Temple's bound for an excited level of H₅⁴⁺ as a piece of the body-centred cubic lattice

Nuclei 1–5, each of charge 1, are fixed at (0,0,1), (0,2,1), (1,1,0), (1,1,2) and (2,2,1), in units of 3/√3. An electron in ℝ³, at distances r₁, …, r₅ from them, has H = −½Δ − 1/r₁ − … − 1/r₅ in atomic units. We enclose the lowest level E that transforms like z under C₂v, about the centroid, from a trial function's mean ⟨H⟩ and variance σ².

Bounds are rounded outwards (lower ones down, upper ones up), and gaps come from the printed numbers. Each basis's ⟨H⟩ and Eckart's numerator are rounded up, and ρ and Eckart's denominator down.

The point group C₂v makes the sites within {1,5} and {3,4} equivalent. The distances, which the sums use unrounded, are
site | to 1 | to 2 | to 3 | to 4 | to 5 | others' charge/distance, summed
1 | 0 | 3.46 | 3 | 3 | 4.90 | 1.16
2 | 3.46 | 0 | 3 | 3 | 3.46 | 1.24
3 | 3 | 3 | 0 | 3.46 | 3 | 1.29

All trial functions below have E's symmetry. If ρ is at most the next level of that symmetry, then ⟨(H−E)(H−ρ)⟩ ≥ 0, so E ≥ ⟨H⟩ − σ²/(ρ − ⟨H⟩) once ⟨H⟩ < ρ. Birman–Schwinger with N Sturmian shells on each of the 5 sites and a bounded tail certifies these floors under the first three such levels:
N | lowest | second | third | time
2 | −2.72 | −1.76 | −1.71 | 10 ms
4 | −1.80 | −1.13 | −1.01 | 10 ms
6 | −1.72 | −1.06 | −0.915 | 30 ms
8 | −1.70 | −1.06 | −0.901 | 60 ms
12 | −1.70 | −1.05 | −0.896 | 0.8 s
14 | −1.689 | −1.050 | −0.8947 | 2.3 s
So take ρ = −1.05.

As a first trial function u, add up
3e^(−0.15rᵢ²) + 10e^(−0.8rᵢ²) + 4e^(−5rᵢ²) for i = 3, and its negative for i = 4.
With T = −½Δ and V = T − H, normalized u has ⟨T⟩ = 0.799, ⟨V⟩ = 2.439, ‖Tu‖² = 1.630, 2⟨Tu,Vu⟩ = 5.871 and ⟨V²⟩ = 7.282. So ⟨H⟩ is in [−1.641, −1.640] and σ² = ‖Hu‖² − ⟨H⟩² ≈ 1.630 − 5.871 + 7.282 − 2.690, from unrounded integrals, is at most 0.352, which gives E ≥ −1.641 − 0.352/0.59 ≥ −2.24.

Now give each site Gaussians with exponents 0.015×2.5ʲ, j = 0–32 for s, 0–16 for p, 0–7 for d and 2–5 for f, and keep their combinations of that symmetry; the interval integrals take 5.6 s. Temple uses the Ritz vector, and Lehmann's bound is Temple's maximized over the basis, which grows in j or in angular momentum, whichever gives the smaller σ². The split is the percentage of σ² within 0.1 of a site, from 0.1 to 1, and beyond 1 (uncertified).
basis | size | ⟨H⟩ | σ² ≤ | split | Temple | Lehmann | its gap/(−E)
s, j≤4 | 5 | −1.622 | 0.437 | 39/50/11 | −2.39 | −2.10 | 28%
s, j≤7 | 8 | −1.661 | 0.250 | 80/12/8 | −2.08 | −1.94 | 17%
s, j≤11 | 12 | −1.6621 | 0.0679 | 63/9/28 | −1.774 | −1.761 | 5.9%
s, j≤16 | 17 | −1.6621 | 0.0294 | 15/20/65 | −1.711 | −1.708 | 2.7%
sp, j≤16 | 85 | −1.6851 | 0.00736 | 58/11/31 | −1.697 | −1.696 | 0.65%
sp, j≤21 | 90 | −1.68514 | 0.00367 | 16/22/62 | −1.6910 | −1.6895 | 0.26%
spd, j≤21 | 138 | −1.686137 | 0.000704 | 63/10/27 | −1.68725 | −1.68709 | 0.057%
spd, j≤26 | 143 | −1.686137 | 0.000318 | 18/22/60 | −1.68664 | −1.68652 | 0.023%
spdf, j≤26 | 179 | −1.6861806 | 6.57×10⁻⁵ | 67/9/24 | −1.686284 | −1.686273 | 0.0055%
spdf, j≤32 | 185 | −1.6861806 | 2.59×10⁻⁵ | 16/24/60 | −1.686222 | −1.686211 | 0.0018%
In the last row Temple's bound is 2.59×10⁻⁵/0.636 ≈ 4.1×10⁻⁵ under ⟨H⟩, and beats the Sturmian floor −1.689.

Raising the top exponent from 9.2 to 358 divides σ² by 3.7 and lifts Temple's bound by 0.31, while the unrounded ⟨H⟩ moves by 0.001.

Leaving out some of the 185 functions moves the two unrounded bounds as follows:
left out | ⟨H⟩ rises by | Lehmann falls by
j>11 | 4.3×10⁻⁶ | 0.012
exponents up to 0.0375 | 1.2×10⁻⁷ | 2.5×10⁻⁷
p | 0.0016 | 0.0054
d | 0.00052 | 0.0016
f | 4.3×10⁻⁵ | 0.00025
those on {1,5} | 0.00026 | 0.0014
those on {2} | 0.00017 | 0.00032
those on {3,4} | 0.11 | 0.16

The second level's floor from N = 2, −1.76, is under E itself and can't serve as ρ. With ρ = −1.13 from N = 4, Temple's last gap would be 4.7×10⁻⁵ in place of 4.1×10⁻⁵. Lehmann's method with two levels under ρ = −0.895 gives E ≥ −1.686205. Its floor for the second level of this symmetry, with the second Ritz value, puts that level in [−1.04891, −1.04859], which is [0.63727, 0.63762] above E. By Eckart's inequality, at most (⟨H⟩ − E)/(ρ − E) ≤ 2.5×10⁻⁵/0.636 ≤ 4.0×10⁻⁵ of the last Ritz vector's squared norm lies outside the true state. Altogether −1.686205 ≤ E ≤ −1.6861806.